Intermediate Hamiltonians for a Gaussian shell

In the continuum in three dimensions, H = −∇² + V(r) (ħ = 1, mass ½), with V(r) = −10e^(−(r − 2)²). Bound the lowest level E with ℓ = 2 and with ℓ = 3, by splitting off a solvable Coulomb Hamiltonian H₀ and projecting the rest on N functions. Errors, in brackets, are relative to the binding energy.

Bounds are rounded outwards (lower ones down, upper ones up), and the Sturmians' κ and Z in the safe direction. Errors come from the printed numbers.

Write H = H₀ + W with W > 0. By Cauchy–Schwarz, W ≥ Σ|i⟩(B⁻¹)ᵢⱼ⟨j| for any N functions, where Bᵢⱼ = ⟨i|1/W|j⟩. Bazley takes H₀'s lowest eigenstates, so the levels are bounded below by those of an N×N matrix, but capped at the first level of H₀ that is left out. Ritz's upper bound uses ⟨i|W|j⟩ in place of B⁻¹. Integrals and eigenvalues are enclosed in interval arithmetic, and errors are measured from the middle of a validated node count's interval. The tables give that matrix's lowest eigenvalue, the cap, and the resulting bounds.

For ℓ = 2, −5.5767 < E < −5.5766, and the next level is between −0.6106 and −0.6105. The base potential −22/r leaves W = 22/r − 10e^(−(r − 2)²). H₀'s levels begin −121/9, −7.5625 and −4.84, and its first two reduced radial functions are r³e^(−11r/3) and (1 − 11r/12)r³e^(−11r/4). In the first, ⟨1/W⟩ ≈ 0.0834381, whose inverse 11.9849 replaces ⟨W⟩ ≈ 23.2365. For N = 2, with normalized functions, B ≈ [[0.08343808, −0.1442025], [−0.1442025, 0.7677175]] and B⁻¹ ≈ [[17.7456, 3.33320], [3.33320, 1.92865]].
N | matrix's lowest | cap | lower | Ritz | lower, next level
1 | −1.460 | −7.5625 | −7.57 (36%) | 9.8 (276%) | −7.57 (1140%)
2 | −6.649 | −4.84 | −6.65 (19%) | −4.62 (17%) | −4.84 (693%)
3 | −6.648 | −121/36 | −6.65 (19%) | −4.76 (15%) | −3.37 (452%)
4 | −6.598 | −121/49 | −6.60 (18%) | −4.95 (11%) | −2.47 (305%)
6 | −6.483 | −121/81 | −6.49 (16%) | −5.15 (7.7%) | −1.494 (145%)
The cap sets the lower bound on E at N = 1.

The deeper base −41/r, tuned for N = 6, has the levels −1681/36, −1681/64 and −16.81. In its lowest state, ⟨1/W⟩ ≈ 0.01284415, whose inverse 77.8565 replaces ⟨W⟩ ≈ 92.1535. For N = 2, with normalized functions, B ≈ [[0.01284415, −0.004728654], [−0.004728654, 0.03056569]] and B⁻¹ ≈ [[82.5586, 12.7722], [12.7722, 34.6923]].
N | matrix's lowest | cap | lower | Ritz | lower, next level
1 | 31.16 | −1681/64 | −26.3 (372%) | 45.5 (916%) | −26.3 (4210%)
2 | 3.402 | −16.81 | −16.9 (203%) | 7.3 (231%) | −16.9 (2670%)
3 | −4.991 | −1681/144 | −11.68 (109%) | −3.61 (35%) | −11.7 (1820%)
4 | −5.5393 | −1681/196 | −8.58 (54%) | −5.30 (5.0%) | −8.58 (1310%)
6 | −5.5919 | −1681/324 | −5.592 (0.28%) | −5.542 (0.62%) | −5.19 (750%)
The cap sets the lower bound on E at N = 1, 2, 3 and 4.

Bound Coulomb states are not complete, but the Sturmians Sₙ, which are r³ e^(−κr) times Laguerre polynomials orthonormal in the weight 1/r, are. With a base −Z/r, they make H₀ + κ² diagonal, with entries 2κ(n + 3) − Z for n = 0, 1, …. Projecting W on Sₙ/r then proves E ≥ −κ² if that diagonal plus B⁻¹ is positive, and no omitted entry is negative. Any Z ≥ 22 keeps W positive, and Z is taken about as large as the omitted entries allow. The Ritz column uses its own κ, at which −κ² is its result. For N = 1, κ = 2.75 and Z = 22 give the entries −5.5 and 0, and B⁻¹ ≈ 10.1416 lifts the first to 4.6. For N = 2, κ = 2.456 and Z = 24.5 give the entries −9.764, −4.852 and 0.06. Then B ≈ [[0.07748454, −0.04538386], [−0.04538386, 0.1229045]], and the sum [[6.70340, 6.08077], [6.08077, 5.52979]] has determinant 0.093.
N | κ | Z | lower | Sturmian Ritz | time
1 | 2.75 | 22 | −7.57 (36%) | −3.45 (38%) | 0.1 s
2 | 2.456 | 24.5 | −6.04 (8.3%) | −4.92 (12%) | 0.3 s
3 | 2.393 | 28.7 | −5.73 (2.7%) | −4.92 (12%) | 0.5 s
4 | 2.378 | 33 | −5.655 (1.4%) | −5.40 (3.2%) | 0.7 s
6 | 2.3651 | 42 | −5.594 (0.31%) | −5.499 (1.4%) | 1.1 s
From below, these Sturmians don't beat the best result with six bound states.

For ℓ = 3, −4.1569 < E < −4.1568. With the base −22/r, H₀'s levels begin −7.5625, −4.84 and −121/36, and its first two reduced radial functions are r⁴e^(−11r/4) and (1 − 11r/20)r⁴e^(−11r/5). In the first, ⟨1/W⟩ ≈ 0.488725, whose inverse 2.04614 replaces ⟨W⟩ ≈ 8.00696. For N = 2, with normalized functions, B ≈ [[0.488725, −0.264877], [−0.264877, 0.394848]] and B⁻¹ ≈ [[3.21505, 2.15676], [2.15676, 3.97945]].
N | matrix's lowest | cap | lower | Ritz
1 | −5.516 | −4.84 | −5.52 (33%) | 0.45 (111%)
2 | −5.377 | −121/36 | −5.38 (29%) | −3.05 (27%)
3 | −5.134 | −121/49 | −5.14 (24%) | −3.60 (13%)
4 | −4.973 | −121/64 | −4.98 (20%) | −3.80 (8.6%)
6 | −4.809 | −1.21 | −4.81 (16%) | −3.93 (5.5%)

The deeper base −39/r, tuned for N = 6, has the levels −1521/64, −15.21 and −169/16. In its lowest state, ⟨1/W⟩ ≈ 0.0275935, whose inverse 36.2404 replaces ⟨W⟩ ≈ 44.1180. For N = 2, with normalized functions, B ≈ [[0.02759348, −0.01355097], [−0.01355097, 0.07178562]] and B⁻¹ ≈ [[39.9433, 7.54010], [7.54010, 15.3537]].
N | matrix's lowest | cap | lower | Ritz
1 | 12.47 | −15.21 | −15.3 (268%) | 20.4 (591%)
2 | −2.845 | −169/16 | −10.57 (154%) | −0.42 (90%)
3 | −4.1114 | −1521/196 | −7.77 (87%) | −3.90 (6.2%)
4 | −4.1797 | −1521/256 | −5.95 (43%) | −4.070 (2.1%)
6 | −4.1869 | −3.8025 | −4.187 (0.73%) | −4.094 (1.5%)
The cap sets the lower bound on E at N = 1, 2, 3 and 4.

With Sturmians, the entries are 2κ(n + 4) − Z. For N = 1, κ = 2.25 and Z = 22.4 give the entries −4.4 and 0.1, and B⁻¹ ≈ 4.48857 lifts the first to 0.089. For N = 2, κ = 2.118 and Z = 25.3 give the entries −8.356, −4.12 and 0.116. Then B ≈ [[0.11633688, −0.023830841], [−0.023830841, 0.070886117]], and the sum [[0.875453, 3.10347], [3.10347, 11.0305]] has determinant 0.025.
N | κ | Z | lower | Sturmian Ritz | time
1 | 2.25 | 22.4 | −5.07 (22%) | −2.89 (30%) | 0.1 s
2 | 2.118 | 25.3 | −4.49 (8.0%) | −3.06 (26%) | 0.3 s
3 | 2.08 | 29 | −4.33 (4.2%) | −3.78 (9.1%) | 0.5 s
4 | 2.062 | 32 | −4.252 (2.3%) | −3.89 (6.4%) | 0.7 s
6 | 2.045 | 40 | −4.183 (0.63%) | −4.088 (1.7%) | 1.2 s
From below, six Sturmians beat the best result with six bound states.